Casimir bounds for Cr₆V₆ as a 12-site fragment of the face-centred cubic lattice

Sites 1, 2, 3, 4, 7, 12 are Cr³⁺ (s = 3/2); sites 5, 6, 8, 9, 10, 11 are V⁴⁺ (s = 1/2). H = Σ J Sᵢ·Sⱼ over 20 bonds (model values, cm⁻¹):
J = 40 on 5–8, 5–10, 6–9, 6–11, 8–10, 9–11
J = 20 on 1–5, 2–6, 3–5, 4–6, 5–7, 6–12, 7–9, 7–10, 9–12, 10–12
J = 4 on 1–2, 1–3, 2–4, 3–4
Bound E₀, the lowest of its 262,144 energies, by splitting H into solvable pieces.

Bounds are rounded outwards (lower ones down, upper ones up). Gaps, the slack and its shares come from the printed numbers.

If H is a sum of pieces, E₀ is at least the sum of their lowest eigenvalues. S(A) sums the spins on the sites A, so S(A)² = Σ s(s+1) + 2Σ Sᵢ·Sⱼ. Two such spins of sizes a and b, coupled to c (written a ⊗ b → c), have S(A)·S(B) = [c(c+1) − a(a+1) − b(b+1)]/2. Images are under the 4 symmetries generated by (1 2)(3 4)(5 6)(7 12)(8 11)(9 10) and (1 3)(2 4).

Minimizing each bond, E₀ ≥ −4×4×(3/2)×(3/2 + 1) − 10×20×(1/2)×(3/2 + 1) − 6×40×(1/2)×(1/2 + 1) = −490. That would need S₁·S(2,3,5) = −2×3.75 − 1.25 = −8.75, below its minimum −6.75.

A star is a site with some of its neighbours. A linear program shares the couplings among stars:
  20 S₅·S(1,3,7,8,10) ≥ −20×(1/2)×(11/2 + 1) = −65; likewise S₆·S(2,4,9,11,12)
  20 S₉·S(6,7,11,12) ≥ −20×(1/2)×(4 + 1) = −50; likewise S₁₀·S(5,7,8,12)
  2 S₁·S(2,3) ≥ −2×(3/2)×(3 + 1) = −12; likewise S₂·S(1,4), S₃·S(1,4) and S₄·S(2,3)
  20 S₈·S(5,10) ≥ −20×(1/2)×(1 + 1) = −20; likewise S₁₁·S(6,9)
Pairs in several pieces get their full J: 2×2 = 4 on 1–2, 1–3; 2×20 = 40 on 5–8, 5–10, 8–10 (and pairs equivalent by symmetry). So E₀ ≥ −2×65 − 2×50 − 4×12 − 2×20 = −318. No weights do better: ⟨Sᵢ·Sⱼ⟩ = −2.25 on 1–2, 3–4; −3.75 on 1–3, 2–4; −0.75 on 1–5, 2–6, 3–5, 4–6, 5–7, 6–12, 7–9, 7–10, 9–12, 10–12; −0.5 on 5–8, 5–10, 6–9, 6–11, 8–10, 9–11 obeys all such inequalities at this energy. But it makes S(1,3,5)² = 8.25 + 2×(−3.75 − 2×0.75) = −2.25, below its minimum 0.75.

Adding triangles:
  20 S₅·S(1,3,7,8,10) ≥ −20×(1/2)×(11/2 + 1) = −65; likewise S₆·S(2,4,9,11,12)
  20 S₉·S(7,11,12) ≥ −20×(1/2)×(7/2 + 1) = −45; likewise S₁₀·S(7,8,12)
  2 S₁·S(2,3) ≥ −2×(3/2)×(3 + 1) = −12; likewise S₂·S(1,4), S₃·S(1,4) and S₄·S(2,3)
  10 S(5,8,10)² ≥ 10×(1/2)×(3/2) = 7.5; likewise S(6,9,11)²
Pairs in several pieces get their full J: 2×2 = 4 on 1–2, 1–3; 2×20 = 40 on 5–8, 5–10, 8–10 (and pairs equivalent by symmetry). Subtract the squares' s(s+1) terms, 60×0.75 = 45. So E₀ ≥ −2×65 − 2×45 − 4×12 + 2×7.5 − 45 = −298. Bicliques such as S(1,4)·S(2,3) gain nothing.

Any state's mean energy bounds E₀ from above. A collinear state with 2, 3, 5, 6, 9, 10 down frustrates 2–6, 3–5, 5–10, 6–9 and gives −8×15 − 4×10 − 4×9 + 2×10 + 2×15 = −146. In a coupled state Sᵢ acts as gᵢS(A) (projection theorem), with g = 1 at first. Joining A to B adds the energy K times the product S(A)·S(B), where K = Σ J gᵢgⱼ over the bonds between them:
  Align S(1,4) to 3: g = 1/2.
  Align S(2,3) to 3: g = 1/2.
  Align S(7,8) to 2: g = 1/4 for s = 1/2 and 3/4 for s = 3/2.
  Align S(9,10) to 1: g = 1/2.
  Align S(11,12) to 2: g = 1/4 for s = 1/2 and 3/4 for s = 3/2.
  S₅ with S(7,8), 1/2 ⊗ 2 → 3/2: product (3.75 − 0.75 − 6)/2 = −1.5, K = 20×(3/4) + 40×(1/4) = 25, energy −37.5; g scales by (0.75 − 1.5)/3.75 = −1/5 and 6/5.
  S₆ with S(11,12), 1/2 ⊗ 2 → 3/2: product (3.75 − 0.75 − 6)/2 = −1.5, K = 40×(1/4) + 20×(3/4) = 25, energy −37.5; g scales by (0.75 − 1.5)/3.75 = −1/5 and 6/5.
  S(5,7,8) with S(6,11,12), 3/2 ⊗ 3/2 → 3: product (12 − 3.75 − 3.75)/2 = 2.25, K = 0, energy 0; g scales by 1/2 and 1/2.
  S(1,4) with S(2,3), 3 ⊗ 3 → 1: product (2 − 12 − 12)/2 = −11, K = 4×4×(1/2)×(1/2) = 4, energy −44; g scales by 1/2 and 1/2.
  S(5,6,7,8,11,12) with S(9,10), 3 ⊗ 1 → 2: product (6 − 12 − 2)/2 = −4, K = 2×40×(−1/10)×(1/2) + 4×20×(9/20)×(1/2) + 2×40×(3/20)×(1/2) = 20, energy −80; g scales by (12 − 4)/6 = 4/3 and −1/3.
  S(1,2,3,4) with S(5…12), 1 ⊗ 2 → 3: product (12 − 2 − 6)/2 = 2, K = 4×20×(−2/15)×(1/4) = −8/3, energy −16/3.
So E₀ ≤ −2×37.5 − 44 − 80 − 16/3 = −613/3, with S = 3.

method | certified E₀ | relative gap to −219.09
20 bonds | ≥ −490.00 | 124%
+ 100 stars | ≥ −318.00 | 45%
+ 6 triangles | ≥ −298.00 | 36%
+ 4 bicliques | ≥ −298.00 | 36%
+ mixtures of S(A)², S(B)², S(A)·S(B) on pairs, ≤ 6 connected sites, stars or bicliques (0.3 s) | ≥ −245.36 | 12%
SDP, ⟨O†O⟩ ≥ 0 for O linear in the spins (27 moments, <0.1 s) | ≥ −379.50 | 73%
SDP, O quadratic (588 moments, 0.5 s) | ≥ −226.07 | 3.2%
collinear | ≤ −146.00 | 33%
coupled | ≤ −204.33 | 6.7%
matrix-product state (80 multiplets kept, S = 4, 3 s) | ≤ −219.09 | 0

Uncertified ⟨Sᵢ·Sⱼ⟩, averaged over images, in the matrix-product state (coupled state in brackets): −2.57 (−2.75) on 1–2, −1.17 (−2.75) on 1–3, −0.49 (−0.07) on 1–5, −0.79 (−1.13) on 5–7, −0.38 (−0.38) on 5–8, 0.16 (0.20) on 5–10, −0.92 (−0.90) on 7–9, −0.87 (−0.90) on 7–10, −0.36 (−0.30) on 8–10. The last split's slack, −219.09 + 298 = 78.91, divides among its pieces by how far their means in that state (from unrounded correlations) exceed their minima:
piece | mean | minimum | share with images
20 S₅·S(1,3,7,8,10) | −39.8 | −65 | 64%
2 S₁·S(2,3) | −7.5 | −12 | 23%
10 S(5,8,10)² | 10.8 | 7.5 | 8%
20 S₉·S(7,11,12) | −43.0 | −45 | 5%